4-state Potts model on the hexagonal lattice of chains, with J₁, J₂ and J₃

The infinite hexagonal lattice of chains consists of the integer points (x, y, z), with metric R² = 3x² + 3xy + 3y² + 2z². Each site has one of 4 colours s, and H = Σ J δ(sᵢ, sⱼ), counting each pair once, with couplings labelled by symmetry class.

class | R² | example | pairs per site
1 | 2 | (0,0,0) to (0,0,1) | 1
2 | 3 | (0,0,0) to (1,0,0) | 3
3 | 5 | (0,0,0) to (1,0,1) | 6

Bound the ground-state energy per site, E₀, for (J₁, J₂, J₃) = (4, 1, −2), (2, 1, 1), (4, 3, 2) and (6, 3, 1).

With spatial averages P = ⟨δ(sᵢ, sⱼ)⟩, the energy per site is E = J₁P₁ + 3J₂P₂ + 6J₃P₃. An inequality that holds in every state of a small cluster can be averaged over all the cluster's symmetry images. That makes it a linear constraint on these moments in any configuration, periodic or not. Below, a, b, c, … are the values on a cluster's sites, in order, and brackets give the classes of their pairs. Each step adds a constraint that the last optimum violates, and minimizes E again. The steps were picked from a wider search, with the final certificate known.

For (4, 1, −2), E = 4P₁ + 3P₂ − 12P₃. Term by term, E ≥ −12 at the moments (P₁, P₂, P₃) = (0, 0, 1).
On the triangle a (0,0,0), b (0,1,0), c (1,0,1) [ab in class 2; ac, bc in 3], weights 1, 1, −1 give ⟨Σ N²⟩ = 3 + 2P₂ − 4P₃ ≥ 1, or L₁ = 1 + P₂ − 2P₃ ≥ 0. Here N is the total weight of the sites of one colour, and 4 integers with a given sum have the least Σ N² when as equal as possible. It was −1 at the last optimum; now linear programming gives E ≥ −9 at (0, 1, 1).
On the right triangle a (0,0,0), b (1,0,0), c (0,0,1) [ac in 1; ab in 2; bc in 3], weights 1, −1, 1 give ⟨Σ N²⟩ = 3 + 2P₁ − 2P₂ − 2P₃ ≥ 1, or L₂ = 1 + P₁ − P₂ − P₃ ≥ 0. It was −1; now E ≥ −7 at (0, 1/3, 2/3).
The certificate is E + 7 = 5L₁ + 2L₂ + 2P₁, in which no term is negative. From above, a search of periodic cells suggests colour 1 where y + z ≡ 0 mod 2; otherwise colour 2 (2-site cell). Per cell 0 of 2, 2 of 6 and 8 of 12 pairs are alike, which matches the optimum, so E₀ = −7.
Relative to the ordering energy (a uniformly random configuration’s energy minus this one’s), −5/4 + 7 = 23/4, the gap went 87%, 35%, 0, and dropping one constraint reopens it to 87% (L₁) or 35% (L₂). For general couplings the multipliers are J₂ − 2J₃ on L₁, −2J₂ − 2J₃ on L₂ and J₁ + 2J₂ + 2J₃ on P₁. Varying J₃ alone, the proof holds for −3 ≤ J₃ ≤ −1. Below −3 the structure is beaten by colour 1 everywhere, with moments (1, 1, 1). Above −1 it is beaten by colour 1 where x − y − z ≡ 0 mod 3; colour 2 for 1; otherwise colour 3 (3-site cell), with moments (0, 0, 1/2).

For (2, 1, 1), E = 2P₁ + 3P₂ + 6P₃. With L₁ and L₂, E ≥ 0 at (0, 0, 0).
On a (0,0,0), b (1,0,0), c (0,1,0), d (0,0,1), e (1,0,1) [ad, be in 1; ab, ac, bc, de in 2; ae, bd, cd, ce in 3], unit weights give ⟨Σ N²⟩ = 5 + 4P₁ + 8P₂ + 8P₃ ≥ 4+1+1+1, or L₃ = −1 + 2P₁ + 4P₂ + 4P₃ ≥ 0. It was −1; now E ≥ 3/4 at (0, 1/4, 0).
On a (0,0,0), b (1,0,0), c (0,1,0), d (0,0,1), e (1,0,1), f (0,1,1) [ad, be, cf in 1; ab, ac, bc, de, df, ef in 2; ae, af, bd, bf, cd, ce in 3], unit weights give ⟨Σ N²⟩ = 6 + 6P₁ + 12P₂ + 12P₃ ≥ 4+4+1+1, or L₄ = −2 + 3P₁ + 6P₂ + 6P₃ ≥ 0. It was −1/2; now E ≥ 1 at (0, 1/3, 0).
The certificate is E − 1 = (1/2)L₄ + (1/2)P₁ + 3P₃. Take colour 1 where 2y + z ≡ 0 mod 4; colour 2 for 2; colour 3 for 3; otherwise colour 4 (4-site cell). Per cell 0 of 4, 4 of 12 and 0 of 24 pairs are alike, which matches the optimum, so E₀ = 1.
Relative to the ordering energy, 11/4 − 1 = 7/4, the gap went 57%, 14%, 0, and dropping one constraint reopens it to 14% (L₄). The simpler choice of colour 1 where x − y ≡ 0 mod 3; colour 2 for 1; otherwise colour 3 (3-site cell) has moments (1, 0, 0), so the certificate's nonzero terms are L₄ = 1 and P₁ = 1, and it lies (1/2)·1 + (1/2)·1 = 1 above the lower bound.

For (4, 3, 2), E = 4P₁ + 9P₂ + 12P₃. With L₁ to L₄, E ≥ 8/3 at (2/3, 0, 0).
The certificate is E − 8/3 = (4/3)L₄ + P₂ + 4P₃. Take colour 1 where 2x − 2y + 3z ≡ 0 mod 6; colour 2 for 3; colour 3 for 2, 5; otherwise colour 4 (6-site cell). Per cell 4 of 6, 0 of 18 and 0 of 36 pairs are alike, which matches the optimum, so E₀ = 8/3.
Relative to the ordering energy, 25/4 − 8/3 = 43/12, dropping one constraint reopens the gap to 19% (L₄). As P₁ = 2/3 + (1/3)L₄ − 2P₂ − 2P₃, any configuration within ε of E₀ has 2/3 − 2ε ≤ P₁ ≤ 2/3 + (1/4)ε.

For (6, 3, 1), E = 6P₁ + 9P₂ + 6P₃. With L₁ to L₄, E ≥ 2 at (0, 0, 1/3).
The certificate is E − 2 = L₄ + 3P₁ + 3P₂. Take colour 1 at (0,0,0); colour 2 at (0,1,1); colour 3 at (0,0,1); otherwise colour 4, with periods (1,0,1), (1,0,−1), (−1,2,1) (4-site cell). Per cell 0 of 4, 0 of 12 and 8 of 24 pairs are alike, which matches the optimum, so E₀ = 2.
Relative to the ordering energy, 21/4 − 2 = 13/4, dropping one constraint reopens the gap to 15% (L₄). For general couplings the multipliers are J₃ on L₄, J₁ − 3J₃ on P₁ and 3J₂ − 6J₃ on P₂. Varying J₃ alone, the proof holds for 0 ≤ J₃ ≤ 3/2. Below 0 the structure is beaten by colour 1 where x − y − z ≡ 0 mod 3; colour 2 for 1; otherwise colour 3 (3-site cell), with moments (0, 0, 1/2). Above 3/2 it is beaten by colour 1 where 2y + z ≡ 0 mod 4; colour 2 for 2; colour 3 for 3; otherwise colour 4 (4-site cell), with moments (0, 1/3, 0).

The searches whose results were kept took 0.3 s.